100 spins with all-to-all anisotropic exchange: bounds from sums of squares

100 spins ½ in a fully symmetric state have antiferromagnetic couplings along x and antiferromagnetic ones along y, in a field (0, 0, 100). On the 101 states of S = 50, with [S_x, S_y] = iS_z,
H = S_x² + 2 S_y² − 100 S_z.
Bound the lowest eigenvalue E.

Bounds are rounded outwards (lower ones down, upper ones up). Gaps and percentages come from the printed numbers, unless stated otherwise.

A coherent state along the unit vector n has ⟨S_x²⟩ = 2475 n_x² + 25, so ⟨H⟩ = 2475 n_x² + 4950 n_y² − 5000 n_z + 75. At n = (0, 0, 1), E ≤ −4925.00. At the unrounded minimum the curvatures of ⟨H⟩/S are 199.0 and 298.0, so harmonic fluctuations would lower its −4925.000 by (√298.0 − √199.0)²/4, to −4927.490 (uncertified). With m the projection on the unrounded best n, the states m = 49 and 48 lie 249 and 494 above m = 50, and |⟨50|H|48⟩| ≈ 35.2. Mixing m ≥ 48 gives E ≤ −4927.492 and m ≥ 46 gives E ≤ −4927.529.

Berezin–Lieb. H is an integral over coherent-state projectors, which resolve the identity, of a function found by S_x → 51 n_x and S_x² → 51·51.5 n_x² − 25.5. So E is at least that function's minimum on the sphere. The function is 2626.5 n_x² + 5253 n_y² − 5100 n_z − 76.5. Adding 2547.705 (n² − 1) and completing squares, E ≥ −76.5 − 2547.705 − 2550²/2547.705 ≥ −5176.51.

Real squares. Adding 0.99 times the Casimir S_x² + S_y² + S_z² = 2550 gives H + 2524.5 = 1.99 S_x² + 2.99 S_y² + 0.99 S_z² − 100 S_z. Completing each square, E ≥ −2524.5 − 50²/0.99 ≥ −5049.76. Equality would need the sharp values S_x = 0, S_y = 0 and S_z ≈ 50.5, against ΔS_x ΔS_y ≥ |⟨S_z⟩|/2 ≈ 25.25.

Complex squares are positive too, and bring in the commutators:
A = 1.97595 S_x + 2.42493 iS_y, A†A = 3.9043784025 S_x² + 5.8802855049 S_y² − 4.7915404335 S_z,
B = 0.97595 S_z − 48.787535, B†B = 0.9524784025 S_z² − 95.2283895665 S_z + 2380.223571376225.
With 0.97595 times the Casimir,
H + 2488.6725 = 1.97595 S_x² + 2.97595 S_y² + 0.97595 S_z² − 100 S_z = A†A/1.97595 + B†B/0.97595 + r S_y² − 48.787535²/0.97595,
where r = 2.97595 − 2.42493²/1.97595 ≈ 2.2×10⁻⁵ > 0. So E ≥ −2488.6725 − 48.787535²/0.97595 ≥ −4927.552.

Diagonalization gives E ≤ −4927.52987, which is about 2.53 below the best coherent state's −4925.000. Gaps are shares of that 2.53. The ground state's unrounded moments give ⟨A†A/1.97595⟩ ≈ 0.00018, ⟨B†B/0.97595⟩ ≈ 0.021 and ⟨r S_y²⟩ ≈ 0.00044. The harmonic estimate is too high by 1.6%. The best sums of squares of polynomials of degree d in the spin give these bounds, beside the (uncertified) moments of their dual solutions. Each row has its own certificate, which isn't printed, so d = 1 can beat the rounded squares above.
d | operators | E ≥ | gap | ⟨S_x²⟩ | ⟨S_y²⟩ | ⟨S_z²⟩ | ⟨S_z⟩ | time
1 | 4 | −4927.55066 | 0.82% | 30.67 | 20.37 | 2498.96 | 49.99 | 20 ms
2 | 9 | −4927.52988 | 0.00040% | 30.62 | 20.40 | 2498.98 | 49.99 | 60 ms
exact | – | −4927.52988 | – | 30.62 | 20.40 | 2498.98 | 49.99 | –

For other spins, with the linear terms multiplied by S/50, the energy, that scale and each method's gap are below. The row S = 50 uses the figures above, and the others unrounded ones.
S | E ≤ | scale | Berezin–Lieb | real squares | d = 1 | d = 2
25/2 | −294.38 | 0.636 | 9965% | 4777% | 3.2% | ≤0.01%
25 | −1213.76 | 1.27 | 9884% | 4813% | 1.6% | ≤0.01%
50 | −4927.52 | 2.53 | 9841% | 4831% | 0.82% | 0.00040%
100 | −19855.05 | 5.06 | 9820% | 4840% | 0.41% | ≤0.01%